Sobolev's inequality for an ellipsoidal well

A particle in three dimensions has H = −∇² − λv (ħ²/2m = 1), with v = 1/(s + 1)⁶ and s² = 2x² + y² − yz + 2z². Enclose the coupling λ* above which it binds.

Bounds are rounded outwards (lower ones down, upper ones up). Their gap and ratio come from the rounded numbers as printed.

Sobolev's inequality ∫|∇ψ|² ≥ 3(π/2)^(4/3)‖ψ‖₆² and Hölder's exclude binding while λ(∫v^(3/2))^(2/3) ≤ 3(π/2)^(4/3). The form s² has the matrix [[2, 0, 0], [0, 1, −1/2], [0, −1/2, 2]], with determinant 7/2 and trace 5. As ∫s²v^(3/2) ds = 1/168, ∫v^(3/2) = 4π·(1/168)/√(7/2) = √14·π/294, and λ* ≥ 3(3087π²/8)^(1/3) > 46.84.

For a trial function f(s), cut off far out, |∇s|² averages to a third of the trace. Here f = 1/(s + 1) has ∫s²f′² ds = 1/3 and ∫s²vf² ds = 1/105, so λ* ≤ (5/3)·(1/3)/(1/105) = 175/3 < 58.34.

So 46.84 ≤ λ* ≤ 58.34, a gap of 20% of the upper bound. The bounds' ratio is 1.25, of which a factor 1.10 is the arithmetic over the geometric mean of the matrix's eigenvalues.